Choosing operators to bound an ionization energy: 4 electrons in 4 orbitals of dinitrogen tetroxide with its N4–O5 and N4–O6 bonds stretched to 2.30 Å

Dinitrogen tetroxide (N₂O₄, SMILES O=[N+]([O-])[N+](=O)[O-], with its heavy atoms numbered from the left), with its N4–O5 and N4–O6 bonds stretched from 1.18 to 2.30 Å. Bond lengths in Å: N2–N4 1.71. We keep 4 electrons in 4 atom-centred combinations of RHF/6-31G orbitals, and freeze the other 42. They are 1 = s(N4), 2 = sp(N2→N4), 3 = p(N4→N2), 4 = px(N4).

Let a_p and b_p remove an up and a down electron from orbital p, and E_pq = a_p†a_q + b_p†b_q. Then H = Σ h_pq E_pq + ½ Σ (pq|rs) (E_pq E_rs − δ_qr E_ps) is defined by these rounded integrals, with h_pq = h_qp and (pq|rs) = (qp|rs) = (rs|pq). Any others are set to zero. That can drop small repulsion integrals, apart from their mean field, which we add to h. With that and the rounding, this H is only a model of the active space. Energies are in millihartree.
h11 = −2623, h22 = −1936, h33 = −2285, h44 = −2193, h12 = −115, h13 = −204, h23 = −320
(11|11) = 709, (11|22) = 322, (11|33) = 640, (11|44) = 680, (22|22) = 862, (22|33) = 414, (22|44) = 342, (33|33) = 712, (33|44) = 639, (44|44) = 728
(12|12) = 3, (13|13) = 108, (14|14) = 136, (23|23) = 11, (34|34) = 41
(11|12) = 13, (11|13) = −32, (22|12) = −24, (22|13) = 67, (22|23) = 16, (33|12) = 10, (33|13) = 57, (33|23) = 13, (44|12) = 10, (44|13) = 20, (44|23) = 6
(12|13) = −5, (12|23) = 2, (13|23) = 14, (14|24) = 3, (14|34) = 25

Let E₁ be the lowest energy of this finite-basis H for 4 electrons with total spin 0 (sector 1), and E₂ that for 3 electrons with total spin 1/2 (sector 2), in the same orbitals. To bound E₂ − E₁ we need both energies from both sides. ⟨H⟩ is linear in the moments γ_pq = ⟨E_pq⟩ and Γ(pq|rs) = ⟨E_pq E_rs⟩ − δ_qr γ_ps, the spin-free one- and two-electron reduced density matrices (RDMs). As H is real, we can take the state to be real, with γ_pq = γ_qp and Γ(pq|rs) = Γ(rs|pq) = Γ(qp|sr). Minimizing ⟨H⟩ over all values of the moments that meet a chosen set of necessary conditions is a semidefinite program, and gives a lower bound (the variational 2-RDM method, or bootstrap).

Our operators are the excitations E_pq, the triplet excitations M_pq = √6 b_p†a_q, the singlet pairs S_pq = b_q a_p + b_p a_q, the triplet pairs T_pq = √6 a_q a_p, the hole pairs S† and T†, and c_p = √2 a_p and c†. The square roots only clear fractions. Averaging a state over all directions of its spin leaves γ and Γ unchanged, so we always do so, for trial states too. Then γ and Γ determine the averages of our operators' products. Normal ordering gives
⟨M_pq†M_rs⟩ = 3δ_pr γ_qs − Γ(qp|rs) − 2Γ(qs|rp)
⟨S_pq†S_rs⟩ = Γ(pr|qs) + Γ(ps|qr)
For holes, add 2δ_pq w_rs + 2δ_rs w_pq − δ_ps w_rq − δ_rq w_ps to each Γ(pq|rs), where w = δ − γ.

The N-representability conditions that we impose are:
- Sum rules, two for the number of electrons and one for the total spin: in sector 1, Σ γ_pp = 4, Σ_r Γ(pq|rr) = 3γ_pq and Σ_r Γ(pr|rq) = 0, and in sector 2, Σ γ_pp = 3, Σ_r Γ(pq|rr) = 2γ_pq and Σ Γ(pq|qp) = 0.
- Box bounds: 0 ≤ γ_pp ≤ 2, 0 ≤ Γ(pp|qq) ≤ 4, and any other γ is within ±1 and Γ within ±2.
- ⟨A†A⟩ ≥ 0 for each single operator A above.
- The square O†O has ⟨O†O⟩ ≥ 0 for every real combination O of the operators in a chosen basis, so that their moment matrix ⟨A†B⟩ is positive semidefinite. It has a block for each type of operator, and the constant 1 counts as type E. Complete blocks give the P (S, T), Q (S†, T†) and G (E, M) conditions.

This H is small enough to diagonalize, so we do that first. To make a trial state for each sector, we take the main kets of its exact lowest state, and optimize and round their amplitudes. Each trial state, which we don't normalize, gives an upper bound. In its kets, pq creates the singlet pair a_p†b_q† + a_q†b_p†, pp creates a_p†b_p†, and a lone p creates a_p†.
ψ₁ = 100|11 23⟩ + 83|11 22⟩ + 63|11 33⟩ − 13|23 44⟩ − 11|22 44⟩ − 8|33 44⟩ − 6|22 33⟩ − 5|12 33⟩ − 3|13 22⟩
Its energy is U₁ ≈ −6990.136, and its correlation energy, counted from the determinant of its most occupied natural orbitals, is 50. The orbitals hold 1.96, 1.10, 0.91 and 0.03 electrons.

ψ₂ = 100|11 2⟩ + 79|11 3⟩ − 51|23 1⟩ − 49|33 1⟩ − 34|22 1⟩ − 13|44 2⟩ − 11|33 2⟩ − 11|44 3⟩ + 4|22 3⟩
Its energy is U₂ ≈ −6230.629, and its correlation energy, counted from the determinant of its most occupied natural orbitals, is 38. The orbitals hold 1.62, 0.70, 0.65 and 0.02 electrons, each rounded separately. We also solve each sector with complete blocks beforehand, and use those bounds and the exact energies to decide when to stop.

Each sector's gap is its U minus its lower bound, a gain is a rise of that bound, and the window on E₂ − E₁ is the sum of the two gaps. We use one basis for both sectors. We start from 21 operators, and add 16 by a quick search in sector 1 that, after each solve, takes the candidate with the highest estimated gain per operator. That gives this basis:
Block E: 1, E11, E12, E13, E22, E23, E31, E32, E33
Block M: all but M11, M21, M31, M42 and M44
Block S: S11, S22, S23, S33, S44
Block S†: S11†, S12†, S22†, S23†, S33†
Block T: T23
Block T†: T23†
Block c: c2, c3
Block c†: all but c4†
The bounds are then −7014.19 and −6280.6.

At each step we look for single operators or groups of up to three that would rule out either sector's minimizer, and shortlist them by cheap estimates that use the trial states. We try each candidate by solving both sectors again, and keep the one that narrows the window most per operator. Those that we show or work through are picked afterwards: the winner, the best for each sector alone, and a sample that favours the better ones. We give each with the lowest eigenvalue that its block would have at each sector's minimizer. It can gain only where that is negative. Choices are made before rounding, and ties or very near ties are broken arbitrarily. Gains, losses and computed bounds follow from the rounded gaps, so a very small gain or loss shows as zero. Moments, matrix entries, weights and other diagnostics are each rounded from unrounded values, so they can disagree in the last digits, or show as zero when small. Numbers are computed in floating point unless they are called proved. Proved bounds are rounded outwards, and their differences come from the printed numbers. By the minimizer we mean the optimal moments, taken near their analytic centre if they aren't unique.

The dual solution is a certificate: it writes ⟨H⟩ as the bound plus nonnegative terms, such as weighted squares. A term's slack is its value in ψ, so the slacks add up to the gap and show where the bound, or ψ, falls short. In a tight certificate, an operator's square can therefore have a large weight only if the operator nearly annihilates ψ. A certificate's split into squares isn't unique, so squares that we quote in different places can come from different splits.

Step 1. The gaps are 24.05 and 50.0. We try 18 candidates, and show 5.
Sector 1. Terms with most slack, taking at most one from each block: the square of E13 + 0.8 E22 + 0.54 E33 − 1.25 + … with weight 127 has 8; the square of M14 − 0.21 M41 + 0.16 M24 − 0.12 M43 + … with weight 90 has 7.
Sector 1. The off-diagonal moments that lower the minimizer's energy most, relative to ψ₁, are Γ(14|14) = −0.42 (−0.26 in ψ₁; coefficient 136 in ⟨H⟩, counting every term with this moment), γ13 = 0.07 (0.02 in ψ₁; coefficient −408 in ⟨H⟩), Γ(13|13) = −0.13 (−0.03 in ψ₁; coefficient 108 in ⟨H⟩) and γ12 = 0.036 (0.001 in ψ₁; coefficient −230 in ⟨H⟩).
Sector 2. Slack in each block or other part of the certificate, leaving out any that rounds to zero: single operators 1, E 7, M 22, S 19, S† 1.
The minimizer in sector 2 has Γ(14|43) = −1.57 (0.00 in ψ₂; coefficient 50 in ⟨H⟩) and Γ(24|43) = −1.45 (−0.01 in ψ₂; coefficient 0 in ⟨H⟩). For A = M44, B = M13 and C = M23,
⟨A†A⟩ = 3γ44 − 3Γ(44|44) = 0.73
⟨A†B⟩ = −Γ(13|44) − 2Γ(14|43) = 2.81, ⟨B†B⟩ = 3γ33 − 2Γ(11|33) − Γ(13|31) = 0.22
⟨A†C⟩ = −Γ(23|44) − 2Γ(24|43) = 2.76, ⟨B†C⟩ = −2Γ(12|33) − Γ(13|32) = −0.36, ⟨C†C⟩ = 3γ33 − 2Γ(22|33) − Γ(23|32) = 0.99
So O = A − 0.8B − 0.7C has ⟨O†O⟩ = −7.4, against 0.46 in ψ₂.
add | eigenvalue in sector 1 | in sector 2 | gain in sector 1 | in sector 2
E14, E34 | −0.028 | −1.4 | 0.73 | 14.4
E21 | −0.014 | −0.065 | 1.72 | 2.6
M44 | −0.16 | −5.2 | 5.55 | 23.7
S44† | −0.13 | −0.37 | 3.93 | 5.1
T13† | 0.018 | −0.050 | 0.00 | 0.3
We keep M44, which flips the spin in px(N4).

Step 2. The gaps are 18.50 and 26.25. We try 18 candidates, and show 6.
Sector 1. Slack by part: single operators 0.5, E 7.5, M 6.1, S 3.5, S† 0.9.
Sector 2. Slack by part: single operators 0.5, E 7.5, M 12.7, S 4.8, S† 0.8.
Sector 2. Terms with most slack: the square of M12 + 0.47 M22 + 0.34 M33 − 0.11 M13 + … with weight 61 has 5; the square of E13 + 0.52 E22 + 0.31 E32 − 0.74 + … with weight 172 has 4.3; the square of S44 − 0.6 S23 + 0.52 S22 + 0.46 S33 + … with weight 64 has 3.8.
The minimizer in sector 2 has Γ(14|34) = −0.17 (−0.05 in ψ₂; coefficient 50 in ⟨H⟩). For A = M14, B = M43 and C = M42,
⟨A†A⟩ = 3γ44 − 2Γ(11|44) − Γ(14|41) = 0.21
⟨A†B⟩ = −3Γ(14|34) = 0.52, ⟨B†B⟩ = 3γ33 − 2Γ(33|44) − Γ(34|43) = 1.78
⟨A†C⟩ = −3Γ(14|24) = 0.00, ⟨B†C⟩ = 3γ23 − 2Γ(23|44) − Γ(24|43) = 1.70, ⟨C†C⟩ = 3γ22 − 2Γ(22|44) − Γ(24|42) = 2.00
So O = A − 0.8B + 0.6C has ⟨O†O⟩ = −0.39, against 0.12 in ψ₂.
add | eigenvalue 1 | eigenvalue 2 | gain 1 | gain 2
E14, E34, E41 | −0.022 | −0.074 | 1.82 | 1.73
M42 | −0.11 | −0.25 | 0.35 | 1.10
S12 | −0.034 | −0.27 | 4.29 | 11.18
S13 | −0.051 | −0.25 | 4.31 | 10.02
S44† | −0.079 | −0.062 | 2.70 | 0.65
T12, T13 | −0.060 | −0.021 | 3.22 | 0.22
We keep S12, which takes a singlet pair from s(N4) and sp(N2→N4). To see why S22 and S12 go together, note that S22|22 1⟩ = −2 S12|11 2⟩. These kets have amplitudes −34 and 100 in ψ₂, so they cancel in S22 − 0.68 S12. Its square averages to 0.049 in ψ₂, against 0.18 for S22 alone. The new certificate in sector 2 has S12 in the square of S22 − 0.85 S12 + 0.16 S33 + 0.15 S11 + …, with weight 46.

Step 3. The gaps are 14.21 and 15.07. We try 16 candidates, and show 9.
Sector 2. Slack by part: single operators 0.6, E 3.8, M 7.4, S 2.4, S† 0.6, T 0.3.
Sector 2. Terms with most slack: the square of E13 + 0.35 E22 − 0.33 E11 − 0.36 + … with weight 182 has 3.0; the square of M33 − 0.93 M44 + 0.89 M12 + 0.41 M22 + … with weight 19 has 2.6.
The minimizer in sector 1 has γ11 = 1.92 (1.96 in ψ₁) and Γ(11|13) = 0.07 (0.02 in ψ₁; coefficient −64 in ⟨H⟩). For A = M11, B = M21 and C = M31,
⟨A†A⟩ = 3γ11 − 3Γ(11|11) = 0.00
⟨A†B⟩ = −3Γ(11|12) = −0.02, ⟨B†B⟩ = 3γ11 − 2Γ(11|22) − Γ(12|21) = 2.59
⟨A†C⟩ = −3Γ(11|13) = −0.20, ⟨B†C⟩ = −2Γ(11|23) − Γ(12|31) = −2.73, ⟨C†C⟩ = 3γ11 − 2Γ(11|33) − Γ(13|31) = 3.24
So O = A + 0.4B + 0.4C has ⟨O†O⟩ = −0.12, against 0.021 in ψ₁.
add | eigenvalue 1 | eigenvalue 2 | gain 1 | gain 2
E14, E34, E41 | −0.029 | −0.041 | 3.24 | 3.10
E21 | −0.018 | −0.025 | 1.10 | 1.62
M11 | 0 | −0.042 | 0.00 | 2.40
M11, M21, M31 | −0.12 | −0.077 | 5.10 | 4.71
M21 | −0.0074 | −0.011 | 0.38 | 0.51
M31 | −0.0070 | −0.068 | 0.39 | 3.98
S13†, S44† | −0.10 | −0.082 | 5.78 | 2.82
S44† | −0.090 | −0.050 | 3.49 | 0.68
T12 | −0.0053 | −0.00015 | 0.05 | 0.00
We keep M31, which moves an electron from s(N4) to p(N4→N2) and flips its spin. The new certificate in sector 2 has M31 in the square of M33 − 0.72 M32 + 0.65 M23 − 0.14 M31 + …, with weight 47, and its cross terms with M31 supply 38 of the coefficient 114 of Γ(13|33) in ⟨H⟩.

Step 4. The gaps are 13.82 and 11.09. We try 15 candidates, and show 8.
Sector 1. Terms with most slack: the square of M14 − 0.2 M41 + 0.17 M34 + 0.09 M24 + … with weight 83 has 3.2; the square of E13 + 0.52 E33 + 0.51 E22 − 1.1 + … with weight 106 has 3.1.
The minimizer in sector 1 has Γ(14|14) = −0.37 (−0.26 in ψ₁; coefficient 136 in ⟨H⟩) and Γ(11|11) = 1.92 (1.96 in ψ₁). For A = S11†, B = S33† and C = S44†,
⟨A†A⟩ = 4 − 4γ11 + 2Γ(11|11) = 0.144
⟨A†B⟩ = 2Γ(13|13) = −0.20, ⟨B†B⟩ = 4 − 4γ33 + 2Γ(33|33) = 0.95
⟨A†C⟩ = 2Γ(14|14) = −0.73, ⟨B†C⟩ = 2Γ(34|34) = −0.04, ⟨C†C⟩ = 4 − 4γ44 + 2Γ(44|44) = 3.78
So O = A + 0.2B + 0.2C has ⟨O†O⟩ = −0.042, against 0.035 in ψ₁.
add | eigenvalue 1 | eigenvalue 2 | gain 1 | gain 2
E14, E24, E41 | −0.0069 | −0.015 | 0.21 | 0.27
E14, E34, E41 | −0.028 | −0.026 | 3.03 | 1.02
E21 | −0.016 | −0.020 | 0.87 | 1.37
M11 | 0 | −0.015 | 0.00 | 0.32
M11, M21 | −0.11 | −0.028 | 4.71 | 0.73
M21 | −0.056 | −0.013 | 4.71 | 0.29
S44† | −0.092 | −0.048 | 3.70 | 0.29
T13 | −0.00054 | −0.0035 | 0.00 | 0.06
We keep M21, which moves an electron from s(N4) to sp(N2→N4) and flips its spin. The operator M21 + 0.9 M31 puts an electron into the bonding combination of sp(N2→N4) and p(N4→N2), φ2 + 0.9φ3 (where φ_p is orbital p), which already holds 1.95 electrons. So its square averages to only 0.26 in ψ₁, against 2.7 for M21 alone. The new certificate in sector 1 has M21 in the square of M44 + 0.72 M33 + 0.58 M22 − 0.28 M21 − 0.26 M31 + …, with weight 128, and its cross terms with M21 supply −125 of the coefficient −230 of γ12 in ⟨H⟩.

Step 5. The gaps are 9.11 and 10.80. We try 15 candidates, and show 8.
Sector 1. Terms with most slack: the square of M33 + 0.94 M22 + 0.82 M44 + 0.42 M12 + … with weight 41 has 1.9; the square of S23 − 0.85 S22 − 0.57 S33 − 0.54 S44 + … with weight 71 has 1.5; the square of E22 + 0.95 E33 + 0.77 E13 − 1.66 + … with weight 56 has 1.1.
The minimizer in sector 1 has Γ(11|11) = 1.937 (1.960 in ψ₁) and Γ(13|13) = −0.09 (−0.03 in ψ₁; coefficient 108 in ⟨H⟩). For A = S11†, B = S33† and C = S44†,
⟨A†A⟩ = 4 − 4γ11 + 2Γ(11|11) = 0.078
⟨A†B⟩ = 2Γ(13|13) = −0.17, ⟨B†B⟩ = 4 − 4γ33 + 2Γ(33|33) = 0.92
⟨A†C⟩ = 2Γ(14|14) = −0.62, ⟨B†C⟩ = 2Γ(34|34) = −0.05, ⟨C†C⟩ = 4 − 4γ44 + 2Γ(44|44) = 3.86
So O = A + 0.2B + 0.2C has ⟨O†O⟩ = −0.051, against 0.035 in ψ₁.
add | eigenvalue 1 | eigenvalue 2 | gain 1 | gain 2
E14, E41 | 0 | −0.0017 | 0.00 | 0.00
E21 | −0.0052 | −0.020 | 0.75 | 1.25
S13 | −0.064 | −0.094 | 1.15 | 2.24
S44† | −0.078 | −0.042 | 5.00 | 0.24
T12 | −0.0014 | −0.0020 | 0.04 | 0.04
T12, T13 | −0.022 | −0.017 | 1.29 | 0.20
T14†, T24† | −0.00010 | 0.73 | 0.00 | 0.00
T14†, T24†, T34† | −0.022 | 0.075 | 1.29 | 0.00
We keep S44†, which puts a singlet pair into px(N4). Note that S11†|23 44⟩ = S44†|11 23⟩. These kets have amplitudes −13 and 100 in ψ₁, so they cancel in S11† + 0.13 S44†. Its square averages to 0.0048 in ψ₁, against 0.071 for S11† alone. The new certificate in sector 1 has S44† in the square of S11† + 0.21 S33† + 0.14 S44† + 0.09 S23† + …, with weight 130, and its cross terms with S44† supply 74 of the coefficient 136 of Γ(14|14) in ⟨H⟩.

Step 6. The gaps are 4.11 and 10.56. We try 13 candidates, and show 8.
Sector 1. Off the diagonal, the energy is lowered most by Γ(14|34) = −0.06 (0.00 in ψ₁; coefficient 50 in ⟨H⟩), γ12 = 0.012 (0.001 in ψ₁; coefficient −230 in ⟨H⟩), Γ(14|14) = −0.273 (−0.255 in ψ₁; coefficient 136 in ⟨H⟩) and Γ(13|13) = −0.045 (−0.032 in ψ₁; coefficient 108 in ⟨H⟩).
The minimizer in sector 2 has Γ(14|34) = −0.132 (−0.05 in ψ₂; coefficient 50 in ⟨H⟩), Γ(11|22) = 1.10, Γ(11|23) = 0.96, Γ(11|33) = 0.84, Γ(12|21) = −0.54, Γ(12|31) = −0.46, Γ(13|31) = −0.37, Γ(14|24) = −0.05 and Γ(44|44) = 0.04. For O = S44 + 0.9 S13 − 0.5 S12,
⟨O†O⟩ = 2Γ(44|44) + 0.81[Γ(11|33) + Γ(13|31)] + 0.25[Γ(11|22) + Γ(12|21)] + 3.6Γ(14|34) − 2Γ(14|24) − 0.9[Γ(11|23) + Γ(12|31)] = 0.08 + 0.38 + 0.14 − 0.48 + 0.10 − 0.45 = −0.23, against 0.018 in ψ₂.
add | eigenvalue 1 | eigenvalue 2 | gain 1 | gain 2
E14, E41, E43 | 0 | −0.0070 | 0.00 | 0.21
E14, E42, E43 | −0.029 | −0.053 | 0.30 | 1.26
M11 | 0 | −0.062 | 0.00 | 0.92
M42 | −0.15 | −0.13 | 1.61 | 1.40
S13 | −0.12 | −0.13 | 1.58 | 3.27
S13† | −0.017 | −0.0083 | 1.58 | 0.35
T12 | 0.0067 | −0.0016 | 0.00 | 0.03
T12†, T13† | −0.00010 | 0.069 | 0.00 | 0.00
We keep S13, which takes a singlet pair from s(N4) and p(N4→N2). The operator S13 − S12 takes an electron from the antibonding combination of p(N4→N2) and sp(N2→N4), φ3 − φ2, which holds only 0.03 electrons. So its square averages to only 0.029 in ψ₂, against 0.44 for S13 alone. The new certificate in sector 2 has S13 in the square of S13 − 0.64 S12 − 0.39 S22 − 0.1 S11 + …, with weight 119, and its cross terms with S13 supply −47 of the coefficient −64 of Γ(11|13) in ⟨H⟩.

Step 7. The gaps are 2.528 and 7.29. We try 11 candidates, and show 5.
Sector 2. Terms with most slack: the square of M12 + 0.85 M32 + 0.83 M22 − 0.7 M44 + … with weight 36 has 1.8; the square of E22 + 0.97 E13 + 0.41 E12 − 0.88 + … with weight 96 has 1.4.
The minimizer in sector 1 has γ13 = 0.022 (0.017 in ψ₁; coefficient −408 in ⟨H⟩) and Γ(13|33) = 0.029 (0.033 in ψ₁; coefficient 114 in ⟨H⟩). For A = S33†, B = S23† and C = S13†,
⟨A†A⟩ = 4 − 4γ33 + 2Γ(33|33) = 0.8871
⟨A†B⟩ = −2γ23 + 2Γ(23|33) = −1.0701, ⟨B†B⟩ = 2 − γ22 − γ33 + Γ(22|33) + Γ(23|32) = 1.2961
⟨A†C⟩ = −2γ13 + 2Γ(13|33) = 0.0154, ⟨B†C⟩ = −γ12 + Γ(12|33) + Γ(13|32) = −0.0343, ⟨C†C⟩ = 2 − γ11 − γ33 + Γ(11|33) + Γ(13|31) = 0.023
So O = A + 0.84B + 0.5C has ⟨O†O⟩ = −0.0038, against 0.0046 in ψ₁.
add | eigenvalue 1 | eigenvalue 2 | gain 1 | gain 2
E21 | −0.0028 | −0.014 | 0.490 | 0.98
M11 | 0 | −0.051 | 0.000 | 0.56
S14, S34 | 0 | −0.014 | 0.000 | 0.13
S24, S34 | 0 | −0.0038 | 0.000 | 0.03
S13† | −0.0081 | −0.027 | 1.003 | 0.73
We keep S13†, which puts a singlet pair into s(N4) and p(N4→N2). Since S13† puts an electron into the nearly full s(N4), it nearly annihilates ψ₁, and its square averages to only 0.020 there. The new certificate in sector 1 has S13† in the square of S11† + 0.34 S33† + 0.27 S13† + 0.18 S12† + …, with weight 181, and its cross terms with S13† supply −264 of the coefficient −408 of γ13 in ⟨H⟩.

Step 8. The gaps are 1.525 and 6.56. We try 10 candidates, and show 8.
Sector 1. Terms with most slack: the square of E22 + 0.3 E13 + 0.29 E33 − 1.39 + … with weight 124 has 0.39; the square of M44 + 0.89 M33 + 0.79 M22 − 0.21 M21 + … with weight 197 has 0.27.
The minimizer in sector 2 has Γ(11|13) = 0.377 (0.353 in ψ₂; coefficient −64 in ⟨H⟩) and Γ(11|11) = 1.296 (1.277 in ψ₂). For A = M11, B = M21 and C = M31,
⟨A†A⟩ = 3γ11 − 3Γ(11|11) = 0.994
⟨A†B⟩ = −3Γ(11|12) = −0.856, ⟨B†B⟩ = 3γ11 − 2Γ(11|22) − Γ(12|21) = 3.252
⟨A†C⟩ = −3Γ(11|13) = −1.132, ⟨B†C⟩ = −2Γ(11|23) − Γ(12|31) = −1.437, ⟨C†C⟩ = 3γ11 − 2Γ(11|33) − Γ(13|31) = 3.564
So O = A + 0.5B + 0.5C has ⟨O†O⟩ = −0.0085, against 0.078 in ψ₂.
add | eigenvalue 1 | eigenvalue 2 | gain 1 | gain 2
E14, E24, E41 | 0 | −0.010 | 0.000 | 0.27
E14, E34, E41 | −0.0023 | −0.0055 | 0.037 | 0.06
E21 | −0.0028 | −0.0065 | 0.216 | 0.65
E21, E44 | −0.0051 | −0.0073 | 0.216 | 0.65
M11 | 0 | −0.027 | 0.000 | 0.29
S24, S34 | 0 | −0.0045 | 0.000 | 0.03
T14, T34 | −0.0044 | 0.0054 | 0.229 | 0.00
T12† | −0.0044 | 0.074 | 0.229 | 0.00
We keep E21, which moves an electron from s(N4) to sp(N2→N4).

Step 9. The gaps are 1.309 and 5.91. We try 8 candidates.
The minimizer in sector 2 has Γ(14|41) = −0.020 (0.000 in ψ₂; coefficient 136 in ⟨H⟩) and Γ(14|43) = −0.009 (0.000 in ψ₂; coefficient 50 in ⟨H⟩). For A = S14 and B = S34,
⟨A†A⟩ = Γ(11|44) + Γ(14|41) = 0
⟨A†B⟩ = Γ(13|44) + Γ(14|43) = −0.0043, ⟨B†B⟩ = Γ(33|44) + Γ(34|43) = 0
So O = A + B has ⟨O†O⟩ = −0.0086, against 0.0048 in ψ₂.
add | eigenvalue 1 | eigenvalue 2 | gain 1 | gain 2
E14, E24, E41 | 0 | −0.014 | 0.000 | 0.40
E14, E34, E41 | −0.00082 | −0.012 | 0.022 | 0.24
E14, E41 | 0 | −0.0040 | 0.000 | 0.06
M11 | 0 | −0.037 | 0.000 | 0.48
M42 | −0.00017 | −0.00034 | 0.001 | 0.01
S14, S34 | 0 | −0.0043 | 0.000 | 0.13
T14, T34 | −0.0026 | 0.013 | 0.122 | 0.00
T12† | −0.0026 | 0.065 | 0.122 | 0.00
We keep M11, which flips the spin in s(N4). The new certificate in sector 2 has M11 in the square of M44 − 0.52 M22 − 0.51 M32 − 0.35 M11 + …, with weight 33.

With 9 operators added, the gaps are 1.309 and 5.43. We stop here, because little is left to gain in this way. Complete blocks would leave 1.089 and 4.56. This is what each of the earlier choices is now worth:
operators | loss in sector 1 if removed | in sector 2
M44 | 0.000 | 8.02
S12 | 0.676 | 1.15
M31 | 4.57 | 0.96
M21 | 4.98 | 0.60
S44† | 5.81 | 1.18
S13 | 0.581 | 1.91
S13† | 0.729 | 0.36
E21 | 0.216 | 0.84

The sum-of-squares certificate for the conditions that we chose, rounded to rational numbers and verified in exact arithmetic, proves E₁ ≥ −6991.445. These are some of its main squares:
weight | operator | slack
201 | M11 + 0.21 M22 + 0.19 M21 + 0.17 M31 + … | 0.23
122 | S22† + 0.51 S23† − 0.15 S33† + 0.06 S12† + … | 0.04
90 | S23 − 0.82 S22 − 0.5 S33 + 0.1 S12 + … | 0.12
72 | M33 + 0.63 M22 − 0.37 M32 + 0.1 M13 + … | 0.01
The operator S22† + 0.9 S23† puts an electron into the bonding combination of sp(N2→N4) and p(N4→N2), φ2 + 0.9φ3, which already holds 1.95 electrons. So its square averages to only 0.094 in ψ₁, against 0.51 for S22† alone.

The sum-of-squares certificate for the conditions that we chose, rounded to rational numbers and verified in exact arithmetic, proves E₂ ≥ −6236.07. These are some of its main squares:
weight | operator | slack
135 | S13 − 0.71 S12 − 0.26 S23 + 0.23 S33 + … | 0.4
100 | E22 + 0.85 E13 + 0.5 E32 − 0.62 + … | 1.2
59 | M13 − 0.87 M12 + 0.43 M33 − 0.34 M32 + … | 0.6
18 | M23 − 0.8 M22 + 0.57 M33 − 0.54 M32 + … | 0.3
The operator S12 − S13 takes an electron from the antibonding combination of sp(N2→N4) and p(N4→N2), φ2 − φ3, which holds only 0.03 electrons. So its square averages to only 0.029 in ψ₂, against 0.54 for S12 alone.

With the trial states, we have proved −6991.45 ≤ E₁ ≤ −6990.13 and −6236.07 ≤ E₂ ≤ −6230.62, and so 754.06 ≤ E₂ − E₁ ≤ 760.83. In particular, sector 1 is the lower. This holds for this rounded H, and is not a bound for the real molecule. Our earlier diagonalization gave E₂ − E₁ ≈ 759.12.